Diffusion coefficient of an exclusion process whose hops depend on four neighbours

Each site of an infinite chain is empty (0) or holds a particle (1). Strings of adjacent sites change at these rates:
001000 ⇌ 000100: 1 both ways
001001 ⇌ 000101: 2 both ways
001010 ⇌ 000110: 2 both ways
001011 ⇌ 000111: 3 both ways
011000 ⇌ 010100: 2 both ways
011001 ⇌ 010101: 3 both ways
011010 ⇌ 010110: 3 both ways
101000 ⇌ 100100: 2 both ways
101001 ⇌ 100101: 3 both ways
101010 ⇌ 100110: 3 both ways
111000 ⇌ 110100: 3 both ways
111011 ⇌ 110111: 1 both ways
In equilibrium the sites are independent, and 0, 1 have probabilities 3/4, 1/4. Particles are conserved, so there is no gap: if nothing else is conserved, hydrodynamics predicts that a wave of small wave number k relaxes at the rate Dk². Bound the Green–Kubo coefficient D.

Bounds are rounded outwards (lower ones down, upper ones up). Percentages come from the printed bounds, and the one after “at least” is rounded down.

The density is 1/4, and the particle number's variance per site is χ = 3/16. By the Varadhan–Spohn formula, Dχ is the infimum of ΣPc(d + δG)². The sum is over the forward moves, of probability P, rate c and particle displacement d, and δG is the change in any weighted count G of local patterns. G = 0 gives Dχ ≤ (243/4096) + (81/4096)(2) + (81/4096)(2) + (27/4096)(3) + (81/4096)(2) + (27/4096)(3) + (27/4096)(3) + (81/4096)(2) + (27/4096)(3) + (27/4096)(3) + (27/4096)(3) + (3/4096) = 345/1024, so D ≤ 115/64.

Upper bounds. Let N count a pattern, with * for any site. Scaling one count optimally removes b²/A, where b = ΣPc·d·δG and A = ΣPc·δG². For G = N(1**11) − N(11**1), the flux Pc, in units of 1/524288, splits by (d, δG) as (1, −2): 729, (1, −1): 30132, (1, 0): 123072, (1, 1): 22464, (1, 2): 243. The distinct gains from a pattern of up to 5 sites that contains no 0, alone or less its mirror image:
G | b | A | D ≤
N(1**11) | −135/16384 | 657/8192 | 1.793
N(1*111) | −27/8192 | 0.01408 | 1.793
N(1**11) − N(11**1) | −135/8192 | 0.1077 | 1.784
N(1*111) − N(111*1) | −27/4096 | 0.02863 | 1.789
Together, N(1**11) − N(11**1) and N(1*111) − N(111*1) have A = [[14121/131072,1269/65536], [1269/65536,3753/131072]] and b = (−135/8192, −27/4096). The weights −A⁻¹b = (0.127, 0.144) remove b·A⁻¹b, and give D ≤ 1.781.

Lower bounds. Take other reversible rates a, of either sign, on the same moves, such that forward minus backward rates in a window equal h(window less its last site) − h(window less its first). Then ΣPa·δG = 0 for every G, and Cauchy–Schwarz gives Dχ ≥ (ΣPad)²/Σ(Pa²/c).
With each rule padded to 6 sites, take a = 3 for 001000→000100, 2 for 001001→000101, 5 for 001010→000110, 1 for 001011→000111, 5 for 011000→010100, 4 for 011001→010101, 4 for 011010→010110, 2 for 101000→100100, 1 for 101001→100101, 4 for 101010→100110, 1 for 111000→110100, −4 for 111011→110111. Then h = 3[**1**] − [**1*1] + 2[**11*] − 3[**111] + [*1**1] − 3[*1*1*] + 3[*1*11] + 2[*11**] − 3[*111*] + [1**1*] − [1*1**] + 3[11*1*] − 3[111**], where brackets test a pattern. So Dχ ≥ (141/256)²/(5043/4096), and D ≥ 1.314.

Optimizing over all patterns, or all such rates, within a window:
sites | independent choices of a | D ≥ | D ≤ | seconds
2 | – | – | 1.797 | <0.01
3 | – | – | 1.797 | <0.01
4 | – | – | 1.797 | <0.01
5 | – | – | 1.781 | 0.01
6 | 2 | 1.314 | 1.706 | 0.03
7 | – | – | 1.700 | 0.2
8 | 4 | 1.472 | 1.698 | 0.5
10 | 15 | 1.534 | – | 1

So 1.534 ≤ D ≤ 1.698, a width of 9.7% of the upper bound. The uncorrelated estimate G = 0 is too high by at least 5.8%. With the same rates at other densities (a on 8 sites, G on 7):
density | bound from G = 0 | D ≥ | D ≤
1/28 | 1.143 | 1.131 | 1.142
1/10 | 1.386 | 1.312 | 1.374
1/2 | 1.750 | 0.9400 | 1.453
3/4 | 1.047 | 0.4836 | 0.7430